Electrons at fillings 1/6, 2/7 and 1/2 of graphene's N = 3 Landau level, with softened Coulomb repulsion

Spin-polarized electrons on the infinite plane are confined to graphene's N = 3 Landau level, with ν particles per flux quantum. Lengths are in magnetic lengths ℓ, and energies in e²/ℓ. The Coulomb law is softened over a length 2. The pair potential is v(r) = 1/√(r² + 4), with transform v̂(k) = 2π exp(−2k)/k. The level's form factor is F = 1 − (5/4)x + (1/4)x² − (1/96)x³, with x = k². We bound ε, the least interaction energy per particle less the uniform mean field, in this projected model.

Bounds are rounded outwards: lower ones and their terms down, and upper ones (the trial states' energies) up. Gaps and percentages come from the printed numbers.

The guiding centres Rⱼ have a structure factor s = ⟨|Σⱼ exp(ik·Rⱼ)|²⟩/N ≥ 0, averaged over angles and without the mean density's peak. Write x = k² and [f] = ∫s f exp(−x/2) dx. A particle has on average aₘ = 2ν − 2(−1)ᵐ + [Lₘ] ≥ 0 partners of relative angular momentum m, with Laguerre's Lₘ(x). The statistics make aₘ = 0 for even m. With U = (1 − (5/4)x + (1/4)x² − (1/96)x³)² v̂/(4π), ε = ε₀ + [U]/2, where ε₀ = −½∫U exp(−x/2) dx = −0.14509, rounded down. Since s ≥ 0, any W ≤ U has [W] ≤ [U]. A certificate is a W whose moment the constraints bound from below. Interval arithmetic proves each inequality for all x > 0.

Those are the pair constraints. For three-fermion operators O, ⟨O†O + OO†⟩ ≥ 0 gives matrix conditions on the same unknowns. T2 is for a pair with odd m and a hole with angular momentum j about it, up to some m + j. Its diagonal is aₘ/4 + [ψ] ≥ 1, where ψ = 2(i!/(i + l)!) xˡ Lᵢ⁽ˡ⁾(x)² exp(−x/2), i = min(m, j) and l = |m − j|. T1 is for three particles, up to some total angular momentum, and starts with 3a₁ + a₃ ≥ 16 − 16/(3ν).

ν = 1/6.
W = 0.00141L₀ + 0.0001L₂ + 0.00062L₃ + 0.00078L₄ + 0.00073L₅ + 0.00043L₆ + 0.00019L₇ = 0.00426 − 0.01274x + 0.02438x²/2 − 0.02629x³/6 + 0.01753x⁴/24 − 0.0073x⁵/120 + 0.00176x⁶/720 − 0.00019x⁷/5040 ≤ U

x | 0.5 | 1 | 2 | 4.1 | 7 | 9.8 | 15
U | 0.03271 | 0.00001 | 0.00711 | 0.00177 | 0.00082 | 0.00266 | 0.00062
W | 0.00043 | 3×10⁻⁷ | 0.00238 | 0.00175 | −0.00268 | 0.00255 | −0.04756

So [W] = 0.00236 − 0.00852ν + 0.00062a₃ + 0.00073a₅ + 0.00019a₇, and ε ≥ −0.14509 + 0.00047 = −0.14462.

ν = 2/7.
W = 0.000716L₀ + 0.000128L₂ + 0.000326L₃ + 0.000381L₄ + 0.000316L₅ + 0.00017L₆ + 0.000061L₇ = 0.002098 − 0.005785x + 0.010383x²/2 − 0.010545x³/6 + 0.006646x⁴/24 − 0.002617x⁵/120 + 0.000597x⁶/720 − 0.000061x⁷/5040 ≤ U

x | 0.5 | 1 | 2 | 4.8 | 7 | 10.7 | 15
U | 0.03271 | 0.00001 | 0.00711 | 0.00044 | 0.00082 | 0.00268 | 0.00062
W | 0.00030 | 3×10⁻⁶ | 0.00102 | 0.00044 | −0.00091 | 0.00265 | −0.01316

So [W] = 0.001384 − 0.004196ν + 0.000326a₃ + 0.000316a₅ + 0.000061a₇, and ε ≥ −0.14509 + 0.00009 = −0.14500.

ν = 1/2. No short certificate was found that gains much.

Upper bounds come from Hartree–Fock states. Uniform occupation gives νε₀, and each density wave adds its direct energy less its exchange.

State | ν = 1/6 | ν = 2/7 | ν = 1/2
uniform occupation | −0.0241 | −0.0414 | −0.0725
stripes | −0.1261 (period 7.3) | −0.1334 (period 6.8) | −0.1384 (period 6.7)
triangular Wigner crystal | −0.1380 | −0.1369 | −0.1385
triangular crystal of 2-particle bubbles | −0.1328 | −0.1391 | −0.1383
triangular crystal of 3-particle bubbles | −0.1119 | −0.1367 | −0.1393
triangular crystal of 4-particle bubbles | −0.0822 | −0.1277 | −0.1397
triangular crystal of 5-particle bubbles | – | −0.1139 | −0.1384

Optimized lower bounds follow, first from the pair constraints up to a given m, and last with one group of them left out.

Constraints | ν = 1/6 | ν = 2/7 | ν = 1/2 | Time
s ≥ 0 alone | −0.1451 | −0.1451 | −0.1451 | –
m ≤ 1 | −0.1451 | −0.1451 | −0.1451 | 0.1 s
m ≤ 3 | −0.1451 | −0.1451 | −0.1451 | 0.1 s
m ≤ 5 | −0.1451 | −0.1451 | −0.1451 | 0.1 s
m ≤ 7 | −0.1446 | −0.1450 | −0.1451 | 0.2 s
m ≤ 11 | −0.1443 | −0.1450 | −0.1451 | 0.2 s
m ≤ 15 | −0.1443 | −0.1450 | −0.1451 | 0.2 s
m ≤ 19 | −0.1442 | −0.1450 | −0.1451 | 0.2 s
pairs and T1 to 15 | −0.1442 | −0.1450 | −0.1450 | 0.4 s
pairs and T2 to 4 | −0.1442 | −0.1450 | −0.1451 | 0.3 s
pairs and T2 to 10 | −0.1442 | −0.1447 | −0.1448 | 0.6 s
pairs and T1 to 15 and T2 to 16 | −0.1441 | −0.1446 | −0.1448 | 2.2 s
m ≤ 19 without the statistics' zeros | −0.1443 | −0.1450 | −0.1451 | –
m ≤ 19 without aₘ ≥ 0 | −0.1451 | −0.1451 | −0.1451 | –

With gaps relative to the best trial state's gain over uniform occupation:
At ν = 1/6, −0.1441 ≤ ε ≤ −0.1380 (5.4%); T1 and T2 close 1.6% of the gap that pairs leave.
At ν = 2/7, −0.1446 ≤ ε ≤ −0.1391 (5.6%); T1 and T2 close 6.8% of the gap that pairs leave.
At ν = 1/2, −0.1448 ≤ ε ≤ −0.1397 (7.6%); T1 and T2 close 5.6% of the gap that pairs leave.

The first amplitudes at the relaxations' optima are uncertified, and 0 means under 0.0005. They're left out for ν = 1/2.

m | 1 | 3 | 5 | 7
pseudopotential Vₘ | 0.255 | 0.224 | 0.200 | 0.179
ν = 1/6: aₘ with pair constraints | 0.23 | 0 | 0 | 0
with T1 and T2 | 0.20 | 0 | 0 | 0
in the best trial state | 0.002 | 0.05 | 0.29 | 0.81
ν = 2/7: aₘ with pair constraints | 1.30 | 0 | 0 | 0
with T1 and T2 | 1.18 | 0 | 0.20 | 0.59
in the best trial state | 1.01 | 0.14 | 0.59 | 1.17